Truncating the repulsion without losing the lower bound

Example 1: thioformaldehyde, in 6-31G

Thioformaldehyde (CH₂S, SMILES C=S). Its nuclei are fixed at these points, in Å:
C 0 0 1.023
S 0 0 −0.582
H3 0 −0.922 1.59
H4 0 0.922 1.59
We keep 12 electrons in 20 localized RHF/6-31G orbitals, and freeze 12 core electrons. Filled in Hartree–Fock: 1 = σ(C–S), 2 = πx(C–S), 3 = σ(C–H3), 4 = σ(C–H4), 5 = s(S), 6 = py(S). Empty: 7 = σ*(C–S), 8 = πx*(C–S), 9 = σ*(C–H3), 10 = σ*(C–H4). Outer (empty, and beyond the valence shells): 11–14 = s, px, py, pz on C; 15–18 = s, px, py, pz on S; 19 = s on H3; 20 = s on H4.

H is the Hamiltonian in these orbitals, defined by its integrals rounded to doubles, and E₀ is its lowest singlet energy, in this finite basis and not the continuum. Energies are in millihartree, measured from the Hartree–Fock energy, rounded to −436.45633 hartree. Hartree–Fock means the solution that our iterations reach, which need not be the lowest. Bounds are proved, rounding errors included, and other numbers are only computed. The bounds are rounded outwards, and the windows between them come from the printed numbers. A solve can stop short of its optimum, usually by under 0.1 millihartree, so two solves of the same program can differ slightly.

A lower bound comes from a semidefinite program that writes H minus the bound as a sum of squares, plus terms that vanish at this electron number and spin. The P, Q and G conditions supply the squares O†O in which O is a sum of terms a_p a_q (P), of terms a†_p a†_q (Q), or of terms a†_p a_q and a constant (G). The T2′ condition supplies (C + u)†(C + u) + (C + v)(C + v)†, whose three-body parts cancel. Here C is a sum of cubic terms a†_p a_q a_r, and u and v are sums of single annihilators. We use the doublet part of T2′, in which C has spin ½ and is a sum of terms E_pq a_r, where E_pq = a†_p↑ a_q↑ + a†_p↓ a_q↓. The dual program minimizes the energy over one- and two-electron density matrices that give the vanishing terms a zero mean and no allowed square a negative one. No real state need have these relaxed density matrices.

An upper bound comes from a trial state, for which we try two or more choices of orbitals and starting point, suggested by a rough solve with T2′, and keep the most promising. Apart from the bound, we compute the state's second-order perturbation correction, from a random sample of its terms if there are too many to sum.

A selected-CI trial state of about 1 million determinants in localized orbitals gives E₀ ≤ −173.5, and second-order perturbation theory would lower its energy by 0.15. P, Q and G give E₀ ≥ −222.2, so the window between the bounds is 48.7 wide. Adding T2′ gives E₀ ≥ −175.0, a window of 1.5.

Large calculations often approximate the integrals by a few factors, but simply dropping the rest could move the energy either way. Here is a truncation that can only lower it. As a matrix on the 20·21/2 = 210 pairs of orbitals, (pq|rs) is positive semidefinite, so it is a sum of products L_pq L_rs, with symmetric factors L. Let L̂ = Σ L_pq a†_p a_q, summed over spin. Each factor contributes ½L̂² to H, less a one-electron term that cancels the self-repulsion. We keep every one-electron term. But for all except the first k factors we replace ½L̂² by its tangent ℓL̂ − ½ℓ², which lowers H by the square ½(L̂ − ℓ)². We then bound what is left with P, Q, G and T2′.

With ℓ equal to the trial state's mean of L̂, the loss is, to first order, half the sum of the dropped factors' variances, unless the truncation brings another state down. Any orthogonal mixing of the factors gives the same integrals, so we compare four ways to choose them. For each we show some factors, with their largest elements L_pq in √hartree, and then truncate further and further.

Eigenvectors. Diagonalize the matrix (pq|rs) on ordered pairs, and take the largest eigenvalues first.
factor | largest elements | Σ L_pq² | variance in the trial state
1 | 0.71 at 1,1: σ(C–S), σ(C–S); 0.67 at 4,4; 0.67 at 3,3 | 6700 | 99
2 | 0.50 at 5,5: s(S), s(S); 0.40 at 6,6; 0.31 at 17,17 | 1900 | 300
3 | 0.36 at 19,19: outer s(H3), outer s(H3); −0.36 at 20,20; 0.35 at 3,3 | 1200 | 230
5 | 0.22 at 12,11: outer px(C), outer s(C); 0.17 at 2,1; 0.15 at 16,15 | 500 | 120
12 | 0.10 at 15,5: outer s(S), s(S); −0.10 at 5,5; −0.09 at 7,1 | 220 | 100
13 | 0.12 at 19,9: outer s(H3), σ*(C–H3); −0.12 at 20,10; −0.12 at 19,19 | 210 | 68
38 | 0.07 at 18,16: outer pz(S), outer px(S); 0.04 at 18,2; −0.04 at 18,8 | 31 | 11
Keeping the first k:
k | largest error in an integral | half the dropped variance in Hartree–Fock | in the trial state | E₀ ≥ | loss
141 | 4.8×10⁻⁴ | 0.013 | 0.012 | −175.0 | within rounding
87 | 0.41 | 1.5 | 1.5 | −176.5 | 1.5
66 | 1.5 | 11 | 11 | −186.5 | 11.5
50 | 4.6 | 30 | 31 | −206.3 | 31.3
33 | 11 | 110 | 110 | −283.4 | 108.4
22 | 31 | 280 | 280 | −463.1 | 288.1

Pivoted Cholesky. Each factor removes the largest remaining diagonal element (pq|pq).
factor | largest elements | Σ L_pq² | variance in the trial state
1 | 0.84 at 4,4: σ(C–H4), σ(C–H4); 0.77 at 10,10; 0.59 at 20,20 | 4700 | 150
2 | 0.70 at 5,5: s(S), s(S); 0.55 at 6,6; 0.44 at 15,15 | 2600 | 200
3 | 0.66 at 3,3: σ(C–H3), σ(C–H3); 0.58 at 9,9; 0.49 at 19,19 | 1700 | 180
5 | 0.40 at 19,19: outer s(H3), outer s(H3); −0.26 at 9,3; 0.12 at 9,9 | 460 | 140
21 | 0.17 at 2,1: πx(C–S), σ(C–S); 0.13 at 8,7; −0.07 at 16,1 | 140 | 26
22 | 0.16 at 9,9: σ*(C–H3), σ*(C–H3); −0.05 at 11,3; −0.05 at 12,8 | 67 | 21
33 | 0.12 at 8,3: πx*(C–S), σ(C–H3); 0.10 at 9,8; 0.08 at 3,2 | 110 | 44
Keeping the first k:
k | largest error in an integral | half the dropped variance in Hartree–Fock | in the trial state | E₀ ≥ | loss
141 | 0.0034 | 0.040 | 0.039 | −175.1 | 0.1
87 | 0.88 | 4.8 | 4.8 | −179.8 | 4.8
66 | 3.0 | 47 | 47 | −221.9 | 46.9
50 | 5.8 | 100 | 100 | −278.0 | 103.0
33 | 15 | 280 | 270 | −452.2 | 277.2
22 | 25 | 540 | 520 | −706.1 | 531.1

Fluctuations in Hartree–Fock. Mix the factors so that their covariance matrix in Hartree–Fock is diagonal, and take the largest variance first. To break ties, we first add 10⁻⁴ times their overlap matrix Σ L_pq L′_pq.
factor | largest elements | Σ L_pq² | variance in the trial state
1 | 0.34 at 4,4: σ(C–H4), σ(C–H4); 0.34 at 3,3; 0.33 at 12,12 | 2000 | 450
2 | 0.46 at 5,5: s(S), s(S); 0.37 at 6,6; 0.36 at 7,7 | 1500 | 310
3 | 0.32 at 20,20: outer s(H4), outer s(H4); −0.32 at 19,19; 0.28 at 10,10 | 960 | 280
5 | 0.19 at 12,11: outer px(C), outer s(C); 0.14 at 8,4; 0.14 at 8,3 | 420 | 140
10 | 0.14 at 14,14: outer pz(C), outer pz(C); 0.11 at 12,12; −0.11 at 15,5 | 260 | 100
15 | 0.08 at 17,15: outer py(S), outer s(S); 0.08 at 15,6; −0.06 at 7,6 | 110 | 55
16 | 0.10 at 18,18: outer pz(S), outer pz(S); 0.08 at 8,2; −0.07 at 18,5 | 110 | 51
Keeping the first k:
k | largest error in an integral | half the dropped variance in Hartree–Fock | in the trial state | E₀ ≥ | loss
141 | 0.0055 | under 0.001 | 0.0042 | −175.0 | within rounding
87 | 3.9 | under 0.001 | 0.67 | −175.7 | 0.7
66 | 21 | 0.16 | 1.8 | −176.9 | 1.9
50 | 240 | 2.2 | 5.8 | −181.1 | 6.1
33 | 280 | 42 | 48 | −224.1 | 49.1
22 | 320 | 170 | 180 | −361.5 | 186.5

Fluctuations in the trial state. Do the same with their covariance in the trial state.
factor | largest elements | Σ L_pq² | variance in the trial state
1 | 0.32 at 12,12: outer px(C), outer px(C); 0.31 at 1,1; 0.30 at 3,3 | 1900 | 450
2 | 0.46 at 5,5: s(S), s(S); 0.37 at 6,6; 0.29 at 7,7 | 1400 | 300
3 | 0.31 at 19,19: outer s(H3), outer s(H3); −0.31 at 20,20; 0.28 at 9,9 | 950 | 280
5 | 0.18 at 12,11: outer px(C), outer s(C); 0.14 at 8,3; 0.14 at 8,4 | 400 | 140
13 | 0.18 at 13,13: outer py(C), outer py(C); 0.13 at 11,11; 0.12 at 4,4 | 280 | 76
18 | 0.06 at 10,9: σ*(C–H4), σ*(C–H3); −0.06 at 3,3; −0.06 at 4,4 | 120 | 45
20 | 0.07 at 8,4: πx*(C–S), σ(C–H4); −0.07 at 8,3; −0.06 at 9,8 | 97 | 41
Keeping the first k:
k | largest error in an integral | half the dropped variance in Hartree–Fock | in the trial state | E₀ ≥ | loss
141 | 0.013 | under 0.001 | 0.0014 | −175.0 | within rounding
87 | 1.8 | 0.069 | 0.19 | −175.2 | 0.2
66 | 25 | 0.40 | 1.1 | −176.2 | 1.2
50 | 230 | 2.8 | 5.3 | −180.5 | 5.5
33 | 280 | 42 | 48 | −224.0 | 49.0
22 | 290 | 170 | 180 | −360.2 | 185.2

The point ℓ can matter too. Any other choice adds ½ Σ (⟨L̂⟩ − ℓ)² to the first-order loss. Keeping 66 eigenvectors:
ℓ for each factor | that addition, in the trial state | E₀ ≥ | loss
its mean in the trial state | 0 | −186.5 | 11.5
its mean in Hartree–Fock | 0.0095 | −186.5 | 11.5
0 | 1.8 | −188.3 | 13.3

Among these tries, the fewest factors that still beat P, Q and G on the whole H are 50 for eigenvectors, 50 for Hartree–Fock fluctuations, 50 for trial-state fluctuations and 66 for Cholesky factors.

Example 2: methanethiol with its H3–C–S–H6 dihedral at 30°, in 6-31G

The definitions and methods carry over from above, with every symbol now referring to this example.

Methanethiol (CH₄S, SMILES CS), turned about its C–S bond so that the dihedral H3–C–S–H6 is 30° (from 61°). Its nuclei are fixed at these points, in Å:
C 0.016 0.016 −1.158
S 0.014 −0.086 0.661
H3 0.287 1.02 −1.468
H4 −0.996 −0.211 −1.477
H5 0.707 −0.716 −1.564
H6 −0.321 1.185 0.876
We keep 14 electrons in 24 localized RHF/6-31G orbitals, and freeze 12 core electrons. Filled in Hartree–Fock: 1 = σ(C–S), 2 = σ(C–H3), 3 = σ(C–H4), 4 = σ(C–H5), 5 = sp(S), 6 = p(S), 7 = σ(S–H6). Empty: 8 = σ*(C–S), 9 = σ*(C–H3), 10 = σ*(C–H4), 11 = σ*(C–H5), 12 = σ*(S–H6). Outer (empty, and beyond the valence shells): 13–16 = s, px, py, pz on C; 17–20 = s, px, py, pz on S; 21 = s on H3; 22 = s on H4; 23 = s on H5; 24 = s on H6.

Energies are in millihartree, measured from the Hartree–Fock energy, rounded to −437.64390 hartree.

A selected-CI trial state of about 1 million determinants in localized orbitals gives E₀ ≤ −177.2, and second-order perturbation theory would lower its energy by 0.63. P, Q and G give E₀ ≥ −228.7, so the window between the bounds is 51.5 wide. Adding T2′ gives E₀ ≥ −179.1, a window of 1.9.

Eigenvectors.
factor | largest elements | Σ L_pq² | variance in the trial state
1 | 0.66 at 1,1: σ(C–S), σ(C–S); 0.65 at 2,2; 0.65 at 3,3 | 7400 | 90
2 | 0.47 at 7,7: σ(S–H6), σ(S–H6); 0.45 at 12,12; 0.43 at 5,5 | 2300 | 250
3 | 0.36 at 21,21: outer s(H3), outer s(H3); 0.34 at 2,2; 0.31 at 9,9 | 1200 | 240
5 | 0.29 at 23,23: outer s(H5), outer s(H5); −0.26 at 11,4; 0.24 at 22,22 | 1000 | 340
19 | 0.08 at 22,22: outer s(H4), outer s(H4); −0.08 at 22,10; −0.07 at 15,15 | 150 | 49
21 | 0.08 at 21,21: outer s(H3), outer s(H3); 0.07 at 23,23; 0.07 at 22,22 | 140 | 55
25 | 0.11 at 20,20: outer pz(S), outer pz(S); −0.10 at 6,6; −0.07 at 17,17 | 110 | 36
Keeping the first k:
k | largest error in an integral | half the dropped variance in Hartree–Fock | in the trial state | E₀ ≥ | loss
162 | 0.0024 | 0.068 | 0.068 | −179.2 | 0.1
106 | 0.53 | 2.9 | 2.9 | −182.0 | 2.9
73 | 1.6 | 20 | 20 | −199.3 | 20.2
53 | 4.6 | 57 | 57 | −236.5 | 57.4
39 | 11 | 120 | 120 | −303.2 | 124.1
22 | 28 | 390 | 390 | −575.6 | 396.5

Pivoted Cholesky.
factor | largest elements | Σ L_pq² | variance in the trial state
1 | 0.83 at 3,3: σ(C–H4), σ(C–H4); 0.76 at 10,10; 0.60 at 22,22 | 5100 | 150
2 | 0.73 at 7,7: σ(S–H6), σ(S–H6); 0.65 at 12,12; 0.58 at 24,24 | 2800 | 150
3 | 0.65 at 4,4: σ(C–H5), σ(C–H5); 0.57 at 11,11; 0.49 at 23,23 | 1800 | 180
5 | 0.58 at 5,5: sp(S), sp(S); 0.35 at 6,6; 0.28 at 19,19 | 1200 | 190
21 | 0.22 at 21,9: outer s(H3), σ*(C–H3); −0.16 at 21,2; −0.11 at 9,2 | 210 | 75
26 | 0.18 at 17,6: outer s(S), p(S); 0.12 at 18,17; 0.08 at 18,5 | 130 | 80
30 | 0.15 at 10,10: σ*(C–H4), σ*(C–H4); −0.05 at 13,3; 0.04 at 22,3 | 51 | 15
Keeping the first k:
k | largest error in an integral | half the dropped variance in Hartree–Fock | in the trial state | E₀ ≥ | loss
162 | 0.014 | 0.26 | 0.26 | −179.4 | 0.3
106 | 0.56 | 8.2 | 8.2 | −187.3 | 8.2
73 | 2.8 | 74 | 72 | −251.6 | 72.5
53 | 5.9 | 160 | 150 | −332.8 | 153.7
39 | 12 | 330 | 320 | −502.4 | 323.3
22 | 34 | 770 | 710 | −909.3 | 730.2

Fluctuations in Hartree–Fock.
factor | largest elements | Σ L_pq² | variance in the trial state
1 | 0.32 at 8,8: σ*(C–S), σ*(C–S); 0.32 at 9,9; 0.31 at 11,11 | 2000 | 470
2 | 0.44 at 5,5: sp(S), sp(S); 0.36 at 6,6; 0.30 at 12,7 | 1300 | 330
3 | 0.35 at 21,21: outer s(H3), outer s(H3); 0.30 at 2,2; 0.30 at 9,9 | 1000 | 280
5 | 0.45 at 7,7: σ(S–H6), σ(S–H6); 0.43 at 12,12; 0.43 at 24,24 | 1200 | 240
24 | 0.06 at 12,6: σ*(S–H6), p(S); −0.06 at 6,1; 0.06 at 8,6 | 82 | 38
30 | 0.06 at 22,22: outer s(H4), outer s(H4); 0.05 at 10,10; −0.04 at 16,3 | 66 | 27
36 | 0.04 at 14,2: outer px(C), σ(C–H3); 0.04 at 15,3; −0.03 at 6,6 | 29 | 17
Keeping the first k:
k | largest error in an integral | half the dropped variance in Hartree–Fock | in the trial state | E₀ ≥ | loss
162 | 0.066 | under 0.001 | 0.026 | −179.1 | within rounding
106 | 14 | 0.013 | 0.97 | −180.1 | 1.0
73 | 35 | 1.0 | 3.8 | −183.1 | 4.0
53 | 240 | 9.1 | 14 | −193.2 | 14.1
39 | 280 | 43 | 50 | −230.7 | 51.6
22 | 300 | 260 | 270 | −456.1 | 277.0

Fluctuations in the trial state.
factor | largest elements | Σ L_pq² | variance in the trial state
1 | 0.32 at 8,8: σ*(C–S), σ*(C–S); 0.29 at 9,9; 0.29 at 11,11 | 1900 | 470
2 | 0.42 at 5,5: sp(S), sp(S); 0.33 at 6,6; 0.31 at 12,7 | 1200 | 330
3 | 0.36 at 22,22: outer s(H4), outer s(H4); 0.31 at 10,10; 0.31 at 3,3 | 960 | 280
5 | 0.46 at 7,7: σ(S–H6), σ(S–H6); 0.44 at 12,12; 0.41 at 24,24 | 1300 | 240
9 | 0.18 at 2,2: σ(C–H3), σ(C–H3); −0.16 at 3,3; 0.10 at 14,13 | 370 | 130
38 | 0.06 at 1,1: σ(C–S), σ(C–S); 0.05 at 20,7; −0.05 at 7,7 | 58 | 14
47 | 0.07 at 3,3: σ(C–H4), σ(C–H4); −0.07 at 2,2; −0.04 at 7,7 | 41 | 3.7
Keeping the first k:
k | largest error in an integral | half the dropped variance in Hartree–Fock | in the trial state | E₀ ≥ | loss
162 | 0.14 | 0.0024 | 0.0084 | −179.1 | within rounding
106 | 2.0 | 0.12 | 0.32 | −179.4 | 0.3
73 | 66 | 1.4 | 2.9 | −182.1 | 3.0
53 | 240 | 9.5 | 13 | −192.8 | 13.7
39 | 270 | 44 | 50 | −230.5 | 51.4
22 | 300 | 260 | 270 | −455.8 | 276.7

The point ℓ can matter too. Keeping 106 eigenvectors:
ℓ for each factor | that addition, in the trial state | E₀ ≥ | loss
its mean in the trial state | 0 | −182.0 | 2.9
its mean in Hartree–Fock | under 0.001 | −182.0 | 2.9
0 | 0.46 | −182.5 | 3.4

Among these tries, the fewest factors that still beat P, Q and G on the whole H are 53 for Hartree–Fock fluctuations, 53 for trial-state fluctuations, 73 for eigenvectors and 106 for Cholesky factors.

Example 3: methanethiol, in 6-31G

The definitions and methods carry over from above, with every symbol now referring to this example.

Methanethiol (CH₄S, SMILES CS). Its nuclei are fixed at these points, in Å:
C 0.016 −1.158 0
S −0.086 0.661 0
H3 0.53 −1.495 −0.895
H4 −1.006 −1.521 0
H5 0.53 −1.495 0.895
H6 1.227 0.879 0
We keep 14 electrons in 24 localized RHF/6-31G orbitals, and freeze 12 core electrons. Filled in Hartree–Fock: 1 = σ(C–S), 2 = σ(C–H3), 3 = σ(C–H4), 4 = σ(C–H5), 5 = sp(S), 6 = pz(S), 7 = σ(S–H6). Empty: 8 = σ*(C–S), 9 = σ*(C–H3), 10 = σ*(C–H4), 11 = σ*(C–H5), 12 = σ*(S–H6). Outer (empty, and beyond the valence shells): 13–16 = s, px, py, pz on C; 17–20 = s, px, py, pz on S; 21 = s on H3; 22 = s on H4; 23 = s on H5; 24 = s on H6.

Energies are in millihartree, measured from the Hartree–Fock energy, rounded to −437.64557 hartree.

A selected-CI trial state of about 1.8 million determinants in localized orbitals gives E₀ ≤ −177.6, and second-order perturbation theory would lower its energy by 0.39. P, Q and G give E₀ ≥ −229.0, so the window between the bounds is 51.4 wide. Adding T2′ gives E₀ ≥ −179.2, a window of 1.6.

Eigenvectors.
factor | largest elements | Σ L_pq² | variance in the trial state
1 | 0.66 at 1,1: σ(C–S), σ(C–S); 0.65 at 2,2; 0.65 at 4,4 | 7400 | 90
2 | 0.47 at 7,7: σ(S–H6), σ(S–H6); 0.45 at 12,12; 0.43 at 5,5 | 2300 | 250
3 | 0.37 at 22,22: outer s(H4), outer s(H4); 0.35 at 3,3; 0.32 at 10,10 | 1200 | 240
5 | 0.30 at 22,22: outer s(H4), outer s(H4); −0.26 at 10,3; −0.21 at 8,8 | 1000 | 340
12 | 0.11 at 9,2: σ*(C–H3), σ(C–H3); −0.11 at 11,4; 0.11 at 6,5 | 310 | 120
15 | 0.11 at 21,21: outer s(H3), outer s(H3); −0.11 at 23,23; −0.11 at 21,9 | 220 | 79
21 | 0.08 at 23,23: outer s(H5), outer s(H5); 0.08 at 21,21; 0.07 at 22,22 | 140 | 55
Keeping the first k:
k | largest error in an integral | half the dropped variance in Hartree–Fock | in the trial state | E₀ ≥ | loss
151 | 0.0066 | 0.13 | 0.13 | −179.3 | 0.1
102 | 0.61 | 3.7 | 3.8 | −183.0 | 3.8
72 | 1.6 | 21 | 21 | −200.6 | 21.4
54 | 4.5 | 55 | 55 | −234.4 | 55.2
39 | 11 | 120 | 120 | −303.4 | 124.2
22 | 29 | 390 | 390 | −574.3 | 395.1

Pivoted Cholesky.
factor | largest elements | Σ L_pq² | variance in the trial state
1 | 0.83 at 2,2: σ(C–H3), σ(C–H3); 0.76 at 9,9; 0.60 at 21,21 | 5100 | 150
2 | 0.73 at 7,7: σ(S–H6), σ(S–H6); 0.65 at 12,12; 0.57 at 24,24 | 2700 | 150
3 | 0.65 at 3,3: σ(C–H4), σ(C–H4); 0.57 at 10,10; 0.49 at 22,22 | 1900 | 180
5 | 0.58 at 5,5: sp(S), sp(S); 0.35 at 6,6; 0.28 at 18,18 | 1200 | 190
9 | 0.36 at 4,4: σ(C–H5), σ(C–H5); 0.22 at 11,11; 0.12 at 23,11 | 440 | 97
37 | 0.11 at 19,18: outer py(S), outer px(S); 0.06 at 8,7; −0.05 at 7,1 | 67 | 18
44 | 0.10 at 17,5: outer s(S), sp(S); 0.08 at 20,6; −0.07 at 18,5 | 68 | 44
Keeping the first k:
k | largest error in an integral | half the dropped variance in Hartree–Fock | in the trial state | E₀ ≥ | loss
151 | 0.032 | 0.52 | 0.52 | −179.7 | 0.5
102 | 0.76 | 12 | 12 | −191.2 | 12.0
72 | 3.0 | 76 | 74 | −253.6 | 74.4
54 | 5.4 | 150 | 150 | −328.2 | 149.0
39 | 12 | 350 | 340 | −526.6 | 347.4
22 | 34 | 770 | 710 | −909.9 | 730.7

Fluctuations in Hartree–Fock.
factor | largest elements | Σ L_pq² | variance in the trial state
1 | 0.32 at 8,8: σ*(C–S), σ*(C–S); 0.31 at 11,11; 0.31 at 9,9 | 2000 | 470
2 | 0.44 at 5,5: sp(S), sp(S); 0.36 at 6,6; 0.29 at 12,7 | 1300 | 330
3 | 0.38 at 22,22: outer s(H4), outer s(H4); 0.33 at 10,10; 0.33 at 3,3 | 1000 | 270
5 | 0.45 at 7,7: σ(S–H6), σ(S–H6); 0.43 at 24,24; 0.43 at 12,12 | 1200 | 240
8 | 0.12 at 3,3: σ(C–H4), σ(C–H4); −0.11 at 15,13; −0.11 at 1,1 | 360 | 130
17 | 0.16 at 14,14: outer px(C), outer px(C); 0.13 at 16,16; 0.13 at 2,2 | 310 | 70
31 | 0.15 at 22,22: outer s(H4), outer s(H4); 0.12 at 10,10; 0.08 at 3,3 | 130 | 25
Keeping the first k:
k | largest error in an integral | half the dropped variance in Hartree–Fock | in the trial state | E₀ ≥ | loss
151 | 0.20 | under 0.001 | 0.055 | −179.3 | 0.1
102 | 16 | 0.026 | 1.1 | −180.4 | 1.2
72 | 42 | 1.2 | 4.1 | −183.5 | 4.3
54 | 240 | 8.2 | 13 | −192.3 | 13.1
39 | 280 | 44 | 51 | −231.1 | 51.9
22 | 300 | 260 | 270 | −457.4 | 278.2

Fluctuations in the trial state.
factor | largest elements | Σ L_pq² | variance in the trial state
1 | 0.32 at 8,8: σ*(C–S), σ*(C–S); 0.29 at 9,9; 0.29 at 11,11 | 1900 | 470
2 | 0.41 at 5,5: sp(S), sp(S); 0.33 at 6,6; 0.31 at 12,7 | 1200 | 330
3 | 0.32 at 23,23: outer s(H5), outer s(H5); −0.32 at 21,21; 0.27 at 11,11 | 970 | 280
5 | 0.46 at 7,7: σ(S–H6), σ(S–H6); 0.44 at 12,12; 0.41 at 24,24 | 1300 | 240
31 | 0.16 at 22,22: outer s(H4), outer s(H4); 0.13 at 10,10; 0.09 at 3,3 | 140 | 25
34 | 0.14 at 7,7: σ(S–H6), σ(S–H6); 0.13 at 24,24; 0.12 at 12,12 | 180 | 21
44 | 0.11 at 1,1: σ(C–S), σ(C–S); 0.10 at 6,6; 0.10 at 5,5 | 61 | 6.0
Keeping the first k:
k | largest error in an integral | half the dropped variance in Hartree–Fock | in the trial state | E₀ ≥ | loss
151 | 0.21 | 0.0052 | 0.018 | −179.2 | within rounding
102 | 3.3 | 0.17 | 0.43 | −179.7 | 0.5
72 | 130 | 1.5 | 3.0 | −182.3 | 3.1
54 | 240 | 8.6 | 12 | −191.8 | 12.6
39 | 270 | 44 | 51 | −230.9 | 51.7
22 | 300 | 260 | 270 | −457.0 | 277.8

The point ℓ can matter too. Keeping 102 eigenvectors:
ℓ for each factor | that addition, in the trial state | E₀ ≥ | loss
its mean in the trial state | 0 | −183.0 | 3.8
its mean in Hartree–Fock | under 0.001 | −183.0 | 3.8
0 | 0.48 | −183.5 | 4.3

Among these tries, the fewest factors that still beat P, Q and G on the whole H are 54 for Hartree–Fock fluctuations, 54 for trial-state fluctuations, 72 for eigenvectors and 102 for Cholesky factors.